Fermions at fillings 2/7, 4/9 and 2/3 of the lowest Landau level, with V₁ = 1, V₃ = 0.2, V₅ = 0.3 and V₇ = 0.2

Spin-polarized fermions on the infinite plane are confined to the lowest Landau level, with ν particles per flux quantum. A pair with relative angular momentum m costs Vₘ, with V₁ = 1, V₃ = 0.2, V₅ = 0.3 and V₇ = 0.2, and all others zero. We bound e, the least energy per particle, in this projected model.

Bounds are rounded outwards: lower ones down, and upper ones (the trial states' energies) up. Gaps and percentages come from the printed numbers.

The guiding centres Rⱼ have a structure factor s = ⟨|Σⱼ exp(ik·Rⱼ)|²⟩/N ≥ 0, averaged over angles and without the mean density's peak. Write x = k² and [f] = ∫s f exp(−x/2) dx. A particle has on average aₘ = 2ν − 2(−1)ᵐ + [Lₘ] ≥ 0 partners of relative angular momentum m, with Laguerre's Lₘ(x). The statistics make aₘ = 0 for even m. Pairs of holes can't be negative in number either, so aₘ ≥ 8 − 4/ν for odd m. With U = L₁ + 0.2L₃ + 0.3L₅ + 0.2L₇ = 17/10 − (9/2)x + (39/10)x² − (17/10)x³ + (17/48)x⁴ − (3/80)x⁵ + (7/3600)x⁶ − (1/25200)x⁷, e = ½ΣVₘaₘ = 1.7ν + 1.7 + [U]/2. Since s ≥ 0, any W ≤ U has [W] ≤ [U]. A certificate is a W whose moment the constraints bound from below. Interval arithmetic proves each inequality for all x > 0.

Those are the pair constraints. For three-fermion operators O, ⟨O†O + OO†⟩ ≥ 0 gives matrix conditions on the same unknowns. T2 is for a pair with odd m and a hole with angular momentum j about it, up to some m + j. Its diagonal is aₘ/4 + [ψ] ≥ 1, where ψ = 2(i!/(i + l)!) xˡ Lᵢ⁽ˡ⁾(x)² exp(−x/2), i = min(m, j) and l = |m − j|. T1 is for three particles, up to some total angular momentum, and starts with 3a₁ + a₃ ≥ 16 − 16/(3ν).

ν = 2/7.
W = −0.555L₀ + 0.624L₁ − 0.293L₂ − 0.146L₄ + 0.201L₅ − 0.068L₆ + 0.162L₇ − 0.015L₈ + 0.003L₁₀ + 0.002L₁₁ = −0.085 − 1.117x + 3.048x²/2 − 5.586x³/6 + 5.749x⁴/24 − 4.035x⁵/120 + 2.2x⁶/720 − 1.062x⁷/5040 + 0.45x⁸/40320 − 0.14x⁹/362880 + 0.025x¹⁰/3628800 − 0.002x¹¹/39916800 ≤ U

x | 0.5 | 1 | 1.6 | 4.8 | 7 | 11.5 | 15
U | 0.233 | −0.281 | −0.520 | −4.143 | −5.627 | −25.90 | −104
W | −0.365 | −0.400 | −0.521 | −4.147 | −5.988 | −25.98 | −110

So [W] = −4.126 + 0.17ν + 0.624a₁ + 0.201a₅ + 0.162a₇ + 0.002a₁₁, and e ≥ 153/70 − 14271/7000 = 0.147.

ν = 4/9. Use T2 for m = 1 and j = 5, with ψ = (1/60)x⁴(5 − x)² exp(−x/2). The optimum with pair constraints alone violates it, with a₁/4 + [ψ] = 0.502.
W = −1.303L₀ + 0.44675L₁ − 0.66L₂ + 0.104L₃ − 0.322L₄ − 0.135L₆ + 0.2L₇ + 0.539ψ = −1.66925 + 1.25925x − 0.105x²/2 − 3.116x³/6 + 4.653x⁴/24 − 3.39x⁵/120 + 1.265x⁶/720 − 0.2x⁷/5040 + 0.539ψ ≤ U

x | 0.5 | 1 | 2.5 | 4 | 5.4 | 7 | 10 | 17.9
U | 0.233 | −0.281 | −1.114 | −3.119 | −4.703 | −5.627 | −14.01 | −536
W | −1.098 | −0.727 | −1.116 | −3.148 | −4.705 | −6.234 | −24.66 | −537

So [W] = −70249/18000 + 0.2a₇ + 0.539(a₁/4 + [ψ] − 1) + 0.104(3a₁ + a₃ − 4), and e ≥ 221/90 − 70249/36000 = 18151/36000.

ν = 2/3.
W = −0.8L₀ + 0.5L₁ − 0.35L₂ − 0.14L₄ + 0.23L₅ − 0.04L₆ + 0.2L₇ = −0.4 − 1.55x + 4.71x²/2 − 7.94x³/6 + 7.41x⁴/24 − 4.19x⁵/120 + 1.36x⁶/720 − 0.2x⁷/5040 ≤ U

x | 0.5 | 1 | 2.1 | 4 | 6 | 10 | 16.2
U | 0.233 | −0.281 | −0.779 | −3.119 | −5.089 | −14.01 | −197
W | −0.733 | −0.643 | −0.791 | −3.241 | −5.113 | −15.84 | −205

So [W] = −319/150 + 0.5(a₁ − 2) + 0.23(a₅ − 2) + 0.2(a₇ − 2), and e ≥ 17/6 − 319/300 = 1.77.

Upper bounds come from Hartree–Fock states. Uniform occupation gives 2νΣVₘ, and each density wave adds its direct energy less its exchange. Laughlin's 1/p state has aₘ = 0 for m < p, so its energy is at most the largest that the constraints then allow. Five crystals that converged poorly are left out.

State | ν = 2/7 | ν = 4/9 | ν = 2/3
uniform occupation | 0.972 | 1.512 | 2.267
stripes | 0.585 (period 3.2) | 1.135 (period 3.2) | 2.068 (period 3.2)
triangular Wigner crystal | 0.601 | 1.085 | 2.073 (of holes)
triangular crystal of 2-particle bubbles | 0.724 | 1.275 | –
triangular crystal of 3-particle bubbles | 0.875 | – | 2.188 (of holes)
Laughlin fluid | 0.768 (1/3 with quasiholes) | – | –
domains of Laughlin's 1/3 and 2/3 | – | 1.425 | 2.084

Optimized lower bounds follow, first from the pair constraints up to a given m, and last with one group of them left out.

Constraints | ν = 2/7 | ν = 4/9 | ν = 2/3 | Time
m ≤ 7 | 0.067 | 0.431 | 1.781 | 0.05 s
m ≤ 11 | 0.150 | 0.446 | 1.818 | 0.07 s
m ≤ 15 | 0.156 | 0.446 | 1.819 | 0.08 s
m ≤ 19 | 0.160 | 0.449 | 1.822 | 0.1 s
pairs and T1 to 15 | 0.160 | 0.680 | 1.822 | 0.2 s
pairs and T2 to 4 | 0.160 | 0.449 | 1.822 | 0.1 s
pairs and T2 to 10 | 0.176 | 0.731 | 1.841 | 0.6 s
pairs and T1 to 15 and T2 to 16 | 0.199 | 0.788 | 1.858 | 1.5 s
m ≤ 19 without aₘ ≥ 0 | −0.508 | 0.360 | 1.822 | –
m ≤ 19 without hole pairs | – | – | 1.576 | –

With gaps relative to the best trial energy:
At ν = 2/7, 0.199 ≤ e ≤ 0.585 (66%); T1 and T2 close 9.2% of the gap that pairs leave.
At ν = 4/9, 0.788 ≤ e ≤ 1.085 (27%); T1 and T2 close 53% of the gap that pairs leave.
At ν = 2/3, 1.858 ≤ e ≤ 2.068 (10%); T1 and T2 close 15% of the gap that pairs leave.

The first amplitudes at the relaxations' optima are uncertified, and 0 means under 0.0005.

m | 1 | 3 | 5 | 7
ν = 2/7: aₘ with pair constraints | 0 | 1.61 | 0 | 0
with T1 and T2 | 0 | 1.99 | 0 | 0
in the best trial state | 0.42 | 1.60 | 0.86 | 0.86
ν = 4/9: aₘ with pair constraints | 0 | 4.49 | 0 | 0
with T1 and T2 | 0.41 | 3.23 | 1.33 | 0.63
in the best trial state | 0.83 | 2.32 | 2.05 | 1.29
ν = 2/3: aₘ with pair constraints | 2.00 | 3.22 | 2.00 | 2.00
with T1 and T2 | 2.00 | 3.39 | 2.13 | 2.00
in the best trial state | 2.29 | 2.93 | 2.55 | 2.49